Onsager's lower bound for Es²²⁺

The einsteinium ion Es²²⁺ has 77 electrons and a fixed nucleus, with H = Σᵢ(−½∇ᵢ² − 99/rᵢ) + W (continuum, nonrelativistic, atomic units), where W sums 1/rᵢⱼ over 2926 pairs. Bound its lowest energy E by replacing W with a one-electron potential.

Bounds are rounded outwards (lower ones down, upper ones up). Gaps and percentages come from the printed numbers.

The Hartree–Fock determinant [Xe] 4f¹⁴ 5d⁹ ²D gives E ≤ −30383. Its repulsion, 9859, is a spherical Hartree energy of 10326 less X = 467 for exchange and self-interaction. Dropping W leaves hydrogenic shells with 2, 8, 18, 32 and 17 electrons, so E ≥ −99²(2/2 + 8/8 + 18/18 + 32/32 + 17/50) ≥ −42537.

Smear each electron into a unit cloud ∝ exp(−|x − xᵢ|²/s²). By Newton's theorem two clouds repel by at most 1/rᵢⱼ, and the 77 clouds minus any screening charge σ have positive Coulomb energy, a square that we drop. If σ is a sum of Gaussians with charges q and radii a,

W ≥ Σᵢu(rᵢ) − D,  u(r) = Σq erf(r/√(a² + s²))/r − 1/(√(2π)s),  D = ΣΣqq′/√(π(a² + a′²)).

The electrons are now independent, so E is at least the sum of the 77 lowest levels of −½∇² − 99/r + u, less D. One Gaussian, with q = 63.3, a = 0.18 and s = 0.048, makes u = 63.3 erf(r/√0.034704)/r − 1/(0.048√(2π)) and D = 63.3²/(0.18√(2π)) ≤ 8880.66. Sturm counts bound the levels from below, per electron: 1s² −4526.53, 2s² −865.09, 2p⁶ −860.90, 3s² −235.57, 3p⁶ −228.46, 3d¹⁰ −213.08, 4s² −88.55, 4p⁶ −83.54, 4d¹⁰ −72.78, 4f¹⁴ −54.47, 5s² −51.32, 5p⁶ −49.12, 5d⁹ −44.66, so E ≥ −22889.36 − 8880.66 ≥ −31771.

Mean radii run from 0.015 to 0.70, so let each electron take, at each r, the allowed s that makes u largest. Each row refits the parameters (the first four rows start from the later ones), and its gap is measured from −30383.

Gaussians in σ | total charge | allowed widths | E ≥ | gap | gap/X | seconds
1 | 63.3 | 0.048 | −31771 | 1388 | 2.97 | 0.5
4 | 77 | 0.039 | −31284 | 901 | 1.93 | 0.6
4 | 77.1 | 0.023, 0.074 | −30989 | 606 | 1.30 | 0.6
5 | 77.09 | 0.018, 0.041, 0.1 | −30914 | 531 | 1.14 | 0.9
1 | 62.3 | all | −31526 | 1143 | 2.45 | 0.4
2 | 71.9 | all | −30907 | 524 | 1.12 | 0.5
3 | 75.3 | all | −30847 | 464 | 0.994 | 1
4 | 76.7 | all | −30836 | 453 | 0.970 | 2
5 | 76.8 | all | −30834 | 451 | 0.966 | 2

Of the first row's gap, more Gaussians alone remove 35%, free widths alone 18%, and both 68%.

With the single width 0.039, (q, a) = (4.9, 0.046), (14.6, 0.089), (32.6, 0.23), (24.9, 0.53) gives D ≤ 9833.18 and, per electron, the lower bounds 1s² −4443.50, 2s² −813.35, 2p⁶ −801.13, 3s² −226.23, 3p⁶ −216.42, 3d¹⁰ −194.23, 4s² −77.82, 4p⁶ −72.76, 4d¹⁰ −62.27, 4f¹⁴ −47.04, 5s² −37.21, 5p⁶ −35.05, 5d⁹ −30.90, so E ≥ −21450.04 − 9833.18 ≥ −31284.

The last row's (q, a) = (1.5, 0.014), (5, 0.038), (14.5, 0.094), (32.9, 0.24), (22.9, 0.55) gives D ≤ 10149.52 (the unrounded sum of self-energies near 64.1, 262, 892, 1799, 380 and cross terms near 209, 258, 232, 70.4, 807, 764, 234, 2088, 671, 1417). At a few radii, with one term for each Gaussian and the smeared electron's self-energy last, adding the terms as rounded:

r | best s | u(r) | screened charge 99 − ru
0.01 | 0.011 | 86 + 140 + 172 + 154 + 47 − 36 = 563 | 93.4
0.03 | 0.016 | 48 + 116 + 166 + 154 + 47 − 25 = 506 | 83.8
0.1 | 0.035 | 15.0 + 49.7 + 122.0 + 144.8 + 46.4 − 11.4 = 366.5 | 62.4
0.3 | 0.083 | 5.0 + 16.7 + 48.3 + 99.3 + 42.3 − 4.8 = 206.8 | 37.0
1 | 0.34 | 1.50 + 5.00 + 14.50 + 32.88 + 22.24 − 1.17 = 74.95 | 24.1

Its lowest levels, beside those of the bare nucleus:

subshell | electrons | −99²/2n² | level ≥ | running sum
1s | 2 | −4901 | −4353.00 | −8706.00
2s | 2 | −1225 | −789.34 | −10284.68
2p | 6 | −1225 | −768.35 | −14894.78
3s | 2 | −545 | −220.93 | −15336.64
3p | 6 | −545 | −210.08 | −16597.12
3d | 10 | −545 | −189.26 | −18489.72
4s | 2 | −306 | −73.19 | −18636.10
4p | 6 | −306 | −67.94 | −19043.74
4d | 10 | −306 | −57.94 | −19623.14
4f | 14 | −306 | −43.95 | −20238.44
5s | 2 | −196 | −30.47 | −20299.38
5p | 6 | −196 | −28.18 | −20468.46
5d | 9 | −196 | −23.99 | −20684.37

So E ≥ −20684.37 − 10149.52 ≥ −30834, and the gap of 451 is 1.5% of the upper bound's size and 4.6% of the repulsion. Deleting each Gaussian in turn, without refitting, costs 65, 334, 1230, 2231 and 417.

Evaluating each step in the determinant splits the gap (uncertified):

source | first row | last row
smearing | 577 | 197
square: clouds about their spherical mean | 345 | 250
square: that mean minus σ | 391 | 1
the rest: orbital relaxation, mesh and rounding | 75 | 3

The hole energy, u minus the potential of σ, stands in for exchange. Per electron:

orbital | ⟨r⟩ | s there | exchange | hole energy | ratio
1s | 0.015 | 0.012 | −34.9 | −53.3 | 1.5
2s | 0.064 | 0.026 | −14.7 | −25.5 | 1.7
2p | 0.054 | 0.023 | −14.7 | −28.3 | 1.9
3s | 0.16 | 0.050 | −7.67 | −13.9 | 1.8
3p | 0.15 | 0.047 | −7.54 | −14.6 | 1.9
3d | 0.13 | 0.042 | −7.40 | −15.4 | 2.1
4s | 0.33 | 0.091 | −4.20 | −7.63 | 1.8
4p | 0.33 | 0.091 | −4.05 | −7.76 | 1.9
4d | 0.32 | 0.088 | −3.78 | −7.82 | 2.1
4f | 0.30 | 0.083 | −3.37 | −7.80 | 2.3
5s | 0.65 | 0.20 | −1.93 | −3.75 | 1.9
5p | 0.66 | 0.20 | −1.77 | −3.68 | 2.1
5d | 0.70 | 0.21 | −1.46 | −3.47 | 2.4

Summed over the determinant's electrons, hole energies overshoot exchange by 37, 103, 135, 132 and 33 in shells n = 1, 2, 3, 4 and 5. The gap is 20 times the 5d orbital's binding energy, 22.7, far too coarse for ionization energies.